Testing a trial state with one node for a sum of exponentials

A particle in three dimensions has H = −∇² + V with V = −20e^(−r) + 10e^(−2r) (ħ²/2m = 1). E₀ < E₁ < … are its levels among s states. On u = rψ, with u(0) = 0, H acts as −u″ + Vu. Put z = 1 − e^(−r) ∈ (0, 1), so that z′ = 1 − z and V = 10z² − 10. The state u = (z − 7/12)φ with φ = z e^(−r) has as many nodes as the eigenfunction of E₁, and mean energy C. Prove or refute the claim E₁ ≤ C.

Bounds are rounded outwards (lower ones down, upper ones up), and C is rounded towards E₁. Gaps and percentages come from the rounded numbers as printed.

The variational principle covers the trial state only if it is orthogonal to the exact lowest state. Here u′/φ = −7/(12z) + 19/6 − 3z. Averaging over the normalized φ², ⟨zⁿ⁺¹⟩/⟨zⁿ⟩ = (n + 3)/(n + 5), so ⟨1/z²⟩ = 6, ⟨1/z⟩ = 2, ⟨z⟩ = 3/5, ⟨z²⟩ = 2/5, ⟨z³⟩ = 2/7 and ⟨z⁴⟩ = 3/14. Then
  norm = ⟨49/144 − 7z/6 + z²⟩ = 49/144 − 7/10 + 2/5 = 29/720
  kinetic = ⟨49/(144z²) − 133/(36z) + 487/36 − 19z + 9z²⟩ = 49/24 − 133/18 + 487/36 − 57/5 + 18/5 = 137/360
  potential = ⟨−245/72 + 35z/3 − 475z²/72 − 35z³/3 + 10z⁴⟩ = −245/72 + 7 − 95/36 − 10/3 + 15/7 = −13/56
so C = (137/360 − 13/56)/(29/720) = 748/203 > 3.68.

Let ξ = P exp(−∫W dr) have one node. States that vanish at ξ's node form a subspace of codimension one, on which Barta's argument works on each side, so E₁ ≥ inf U with U = Hξ/ξ = V + W′ − W² + (2WP′ − P″)/P. W is chosen to cancel the pole, and primes mean d/dr. Take P = z − 2/3 and W = 21z²/10 − 43/(45z). Then
  2WP′ − P″ = −86/(45z) + 131/45 − z + 21z²/5 − 21z³/5 = (43/(15z) − 1/15 + 7z/5 − 21z²/5)(z − 2/3)
  V + W′ − W² = 86/(2025z²) − 43/(45z) − 10 + 616z/75 + 29z²/5 − 441z⁴/100
  U = 86/(2025z²) + 86/(45z) − 151/15 + 721z/75 + 8z²/5 − 441z⁴/100
  z²(U + 27/20) = 86/2025 + 86z/45 − 523z²/60 + 721z³/75 + 8z⁴/5 − 441z⁶/100 = z(1 − z)[(441/100)(z² + z/2 − 5/12)² + (2153/400)(z − 5959/12918)² + 1459/620064] + (86/2025 − z/450) ≥ 0
so E₁ ≥ −27/20 = −1.35.

A second Ritz value is always an upper bound. Take φ = z e^(−r/4) and the orthogonal χ = (z − 6/7)φ. Matrix elements are taken as (g, Hh) = ∫(g′h′ + Vgh). Averaging over the normalized φ², ⟨zⁿ⁺¹⟩/⟨zⁿ⟩ = 2(n + 3)/(2n + 7), so ⟨1/z²⟩ = 15/8, ⟨1/z⟩ = 5/4, ⟨z⟩ = 6/7, ⟨z²⟩ = 16/21, ⟨z³⟩ = 160/231 and ⟨z⁴⟩ = 640/1001. Then
  (φ, Hφ) = ⟨1/z² − 5/(2z) − 135/16 + 10z²⟩ = 15/8 − 25/8 − 135/16 + 160/21 = −695/336
  (φ, Hχ) = ⟨−6/(7z²) + 29/(7z) + 139/56 − 115z/16 − 60z²/7 + 10z³⟩ = −45/28 + 145/28 + 139/56 − 345/56 − 320/49 + 1600/231 = 1867/6468
  (χ, Hχ) = ⟨36/(49z²) − 258/(49z) + 1165/196 + 93z/28 + 1889z²/784 − 120z³/7 + 10z⁴⟩ = 135/98 − 645/98 + 1165/196 + 279/98 + 1889/1029 − 6400/539 + 6400/1001 = −33983/588588
  ‖χ‖² = ⟨36/49 − 12z/7 + z²⟩ = 36/49 − 72/49 + 16/21 = 4/147
The Ritz values solve (E + 695/336)(E + 33983/16016) = 3485689/1138368, so E₀ ≤ −14381/6864 − √((641/24024)² + 3485689/1138368) < −3.84 and E₁ ≤ −14381/6864 + √((641/24024)² + 3485689/1138368) < −0.34. That is less than C, so the claim is true here.

So −1.35 ≤ E₁ ≤ −0.34, a gap of 29% of the spacing E₁ − E₀ (3.50). Numerically (uncertified) E₁ ≈ −0.783. On the same scale the lower bound misses it by 16%, and the upper by 13%.